Temple and Lehmann bounds for the smeared Cornell potential for charmonium in the s wave

In the continuum in three dimensions, H = −0.625∇² + V(r), in GeV and GeV⁻¹, for two quarks of mass 1.6, with V(r) = −0.6 erf(0.5r)/r + 0.18r. Bound the lowest level E with ℓ = 0, using N-term polynomials in r times r e^(−0.7r) or in r² times r e^(−0.125r²) as reduced radial functions. Errors are relative to the kinetic energy.

Bounds are rounded outwards (lower ones down, upper ones up), and Temple's parameter ρ is rounded down. Errors and the gap come from the printed numbers.

Temple's bound, E ≥ ⟨H⟩ − σ²/(ρ − ⟨H⟩) with σ² = ⟨H²⟩ − ⟨H⟩², follows from (H − E)(H − ρ) ≥ 0. It needs a ρ above ⟨H⟩ and no higher than the rest of this sector's spectrum. Interval arithmetic shows V ≥ 1.3888 − 0.00130921875/sinh²(0.21r) − 1.56424078125 sech²(0.21r). That Pöschl–Teller potential, a constant plus 0.625[α²s(s − 1)/sinh²(αr) − α²b(b + 1) sech²(αr)] with α = 0.21, s = 0.95 and b = 7.05, adds 0.625[−α²(b − s − 2n)²] to that constant for n nodes. It therefore has its second level at 1.3888 + 0.625[−(0.21·4.1)²] ≈ 0.9255, so take ρ = 0.92. For reference, node counting gives 0.39746485 < E < 0.39746486, with a kinetic energy near 0.252. The tables give the N-term Ritz upper bound, that state's variance and Temple bound, and Lehmann's lower bound. Brackets give errors from the middle of the node count's interval.

For u = r e^(−0.7r), Hu/u = 0.875/r − 0.30625 + 0.18r − 0.6 erf(0.5r)/r. ⟨1/r⟩ = 0.7, ⟨r⟩ = 15/7 ≈ 2.142857 and ⟨erf(0.5r)/r⟩ ≈ 0.4134198, so ⟨H⟩ ≈ 0.443912. The square is 0.765625/r² − 0.5359375/r + 0.4087890625 − 0.11025r + 0.0324r² − 1.05 erf(0.5r)/r² + 0.3675 erf(0.5r)/r − 0.216 erf(0.5r) + 0.36 erf²(0.5r)/r², so ⟨H²⟩ ≈ 0.75031 − 0.37516 + 0.40879 − 0.23625 + 0.19837 − 0.34857 + 0.15193 − 0.16435 + 0.06534 ≈ 0.45041 and σ² ≈ 0.2534. Temple subtracts 0.2534/0.4761 ≈ 0.5322.
With u normalized and ru added, the matrices of 1, H and H² are S ≈ [[1, 2.14286], [2.14286, 6.12245]], H ≈ [[0.443912, 0.864251], [0.864251, 3.44555]] and G ≈ [[0.450411, 0.067955], [0.067955, 2.79417]]. From the unrounded entries, Ritz's equation is λ² − 1.60684λ + 0.511292 ≈ 0. Lehmann's bound, the best Temple bound in the span, is the root below ρ of det(G − ρH − λ(H − ρS)), here λ² − 8.25187λ + 2.95006 ≈ 0.
N | Ritz | its σ² | its Temple bound | Lehmann
1 | 0.444 (18%) | 0.2534 | −0.089 (193%) | −0.089 (193%)
2 | 0.438 (16%) | 0.144 | 0.139 (103%) | 0.374 (9.3%)
3 | 0.4036 (2.4%) | 0.00862 | 0.386 (4.5%) | 0.3936 (1.5%)
4 | 0.39842 (0.38%) | 0.0146 | 0.370 (11%) | 0.3936 (1.5%)
6 | 0.39778 (0.13%) | 0.00248 | 0.3930 (1.8%) | 0.39695 (0.20%)
8 | 0.3974723 (0.0030%) | 0.000277 | 0.39694 (0.21%) | 0.397372 (0.037%)
At N = 8 (1.9 s), the Ritz state's innermost 1% of probability carries 89% of σ², and its outermost 1% carries 1%.

For u = r e^(−0.125r²), Hu/u = 0.46875 + 0.18r − 0.0390625r² − 0.6 erf(0.5r)/r. ⟨r⟩ = 4/√π ≈ 2.256758, ⟨r²⟩ = 6 and ⟨erf(0.5r)/r⟩ ≈ 0.3989423, so ⟨H⟩ ≈ 0.401226. The square is 0.2197265625 + 0.16875r − 0.00422109375r² − 0.0140625r³ + 0.00152587890625r⁴ − 0.5625 erf(0.5r)/r − 0.216 erf(0.5r) + 0.046875r erf(0.5r) + 0.36 erf²(0.5r)/r², so ⟨H²⟩ ≈ 0.21972656 + 0.38082797 − 0.02532656 − 0.25388531 + 0.09155273 − 0.22440503 − 0.17675494 + 0.09350210 + 0.06000000 ≈ 0.1652375 and σ² ≈ 0.004255. Temple subtracts 0.004255/0.5188 ≈ 0.008202.
Adding r²u gives S ≈ [[1, 6], [6, 60]], H ≈ [[0.401226, 2.52166], [2.52166, 39.0166]] and G ≈ [[0.165238, 1.15464], [1.15464, 30.6228]]. From the unrounded entries, Ritz's equation is λ² − 1.36793λ + 0.387322 ≈ 0. Lehmann's is λ² − 1.60291λ + 0.475805 ≈ 0.
N | Ritz | its σ² | its Temple bound | Lehmann
1 | 0.4013 (1.5%) | 0.00426 | 0.3930 (1.8%) | 0.3930 (1.8%)
2 | 0.4003 (1.1%) | 0.00361 | 0.3933 (1.7%) | 0.3933 (1.7%)
3 | 0.39784 (0.15%) | 0.000833 | 0.3962 (0.50%) | 0.39654 (0.37%)
4 | 0.397628 (0.065%) | 0.000454 | 0.39675 (0.28%) | 0.39679 (0.27%)
6 | 0.397492 (0.011%) | 0.000121 | 0.39726 (0.081%) | 0.39726 (0.081%)
8 | 0.3974729 (0.0032%) | 0.0000495 | 0.397378 (0.034%) | 0.397380 (0.034%)
At N = 8 (1.6 s), the Ritz state's innermost 1% of probability carries 35% of σ², and its outermost 1% carries 9%. The node count's ρ = 0.946 would take Lehmann's bound to 0.397392 (0.029%).

With ρ = 0.92, the tables give at best 0.397380 ≤ E ≤ 0.3974723, a gap of 0.037%.